Bosons with density-assisted hopping on the body-centred cubic lattice at filling 1

Each site of the infinite body-centred cubic lattice holds any number of bosons, n = b†b. A site has 8 neighbours.
H = −Σ_⟨ij⟩ K_ij + Σ u_i, with K_ij = b_i†b_j + 0.2b_i†(n_i + n_j)b_j + h.c. and u = 8n(n − 1).
Bound e, the lowest energy per site at mean density ⟨n⟩ = 1.

Bounds and percentage ranges are rounded outwards (lower ends down, upper ends up). Gaps and other percentages come from the printed numbers.

Anderson's bound writes H as a sum of overlapping cluster Hamiltonians h, each at least its lowest level. Single bonds need no chemical potential here. Each h conserves N = Σ n, so small N can be diagonalized (levels at or near the minimum are rounded down, to certified floors). For the tail of large N, h is bounded by a sum of one-site floors, since K_ij ≤ κ_i + κ_j with κ = 0.8n + 0.4n².
A bond has h = −K₁₂ + (1/8)(u₁ + u₂). On |1, 1⟩, |2, 0⟩ (symmetrized) it is [0, −2.4; −2.4, 2]. For N = 0…4 the lowest levels are 0, −1, −1.6001, −1.576, −0.97. For whole n the floor is 0.6n² − 1.8n ≥ n − 3.2 on each end, so h ≥ N − 6.4, which is at least −1.4 from N = 5 on. So e ≥ 4 × (−1.6001) ≥ −6.401.

For the star of bonds around a site, let h be 0.53u + 0.53n at the centre, plus the mean of 0.47u + 1.29n − 4K over its 8 neighbours. For N = 0…12 the lowest levels are 0, −1.081, −1.748, −2.261, −2.668, −2.987, −3.226, −3.387, −3.47, −3.471, −3.389, −3.221, −2.967, and none is below −2.626 from there to N = 22. For whole n the floor is 2.64n² − 6.91n ≥ 0.7n − 4.97 on the centre and 0.27n² − 0.70875n ≥ 0.7n − 1.79625 on each of 8 tips, so h ≥ 0.7N − 19.34, which is at least −3.24 from N = 23 on. The stars add up to H with u replaced by u + 1.82n, so e ≥ −1.82 − 3.471 ≥ −5.291.

Trial states bound e from above. The best Gutzwiller product of one-site states that was found has probabilities P(0), P(1), … ≈ 0.241, 0.545, 0.190, 0.023, 0.001, <0.001, … with |⟨b⟩| = 0.94. From its unrounded amplitudes, on-site energy 4.292 and hopping −9.304 give e ≤ −5.012. Products of clusters of 2 sites, holding 1/8 of the bonds, give −5.018. Those of 4 sites, holding 1/4 of the bonds, give −5.024.

In the table, a cluster's bonds first have equal weights within a class, each with its share of its ends. Then each u, n and bond gets its own weight. The chemical potential is optimized for every entry. Sectors up to the listed N are certified one by one, on symmetric states, which hold the lowest level by Perron–Frobenius. Gaps from the reweighted bounds to −5.024 are relative to T = 9.29, the size of the hopping energy in the cluster product.
clusters | sites | N ≤ | states in the largest sector | e ≥ (equal) | e ≥ (reweighted) | gap | seconds
bonds | 2 | 24 | 13 | −6.401 | −6.401 | 15% | 0.08
4-rings | 4, 4 | 10 | 47 | −5.692 | −5.692 | 7.2% | 0.2
stars | 9 | 22 | 3262 | −5.295 | −5.291 | 2.9% | 1

Once averaged over the lattice's symmetries, a state has the same ⟨n⟩, ⟨u⟩ and ⟨K⟩ throughout each class, and reweighting exploits that. The optimum of the equally weighted stars has these uncertified averages:
part | averages | its best share of the class's u or K
α: 1 site of degree 8 | ⟨n⟩ = 1.00, ⟨u⟩ = 4.04 | 0.53
β: 8 sites of degree 1 | ⟨n⟩ = 1.00, ⟨u⟩ = 3.82 | 0.47
8 bonds α–β | ⟨K⟩ = 2.31 | 1.00
After reweighting, ⟨u⟩ = 3.94 on sites and ⟨K⟩ = 2.31 on bonds. Leaving the weights of n or of u unoptimized gives −5.293 or −5.295. With all weights free, also making equivalent sites agree on every P(n) up to n = 4 adds nothing visible. At the reweighted optimum (−5.291) the 9-site cluster has N = 9, and P(n) ≈ 0.226, 0.568, 0.187, 0.018, 0.001, <0.001, … on a site of degree 8, against 0.240, 0.546, 0.190, 0.023, 0.001, <0.001, … in the cluster product. Thus −5.291 ≤ e ≤ −5.024, and the Gutzwiller bound is too high by 0.12% to 3.1% of T.

With the hopping scaled by s, using reweighted stars:
s | e ≥ | Gutzwiller e ≤ | its largest |⟨b⟩|
1/4 | −0.157 | 0.000 | 0
1/2 | −1.181 | −0.893 | 0.80
3/4 | −3.076 | −2.786 | 0.90
5/4 | −7.661 | −7.407 | 0.96
As e is concave in s, the true hopping energy at s = 1 is at least (−7.661 + 5.024)/0.25 = −10.548 and at most (−5.024 + 3.076)/0.25 = −7.792.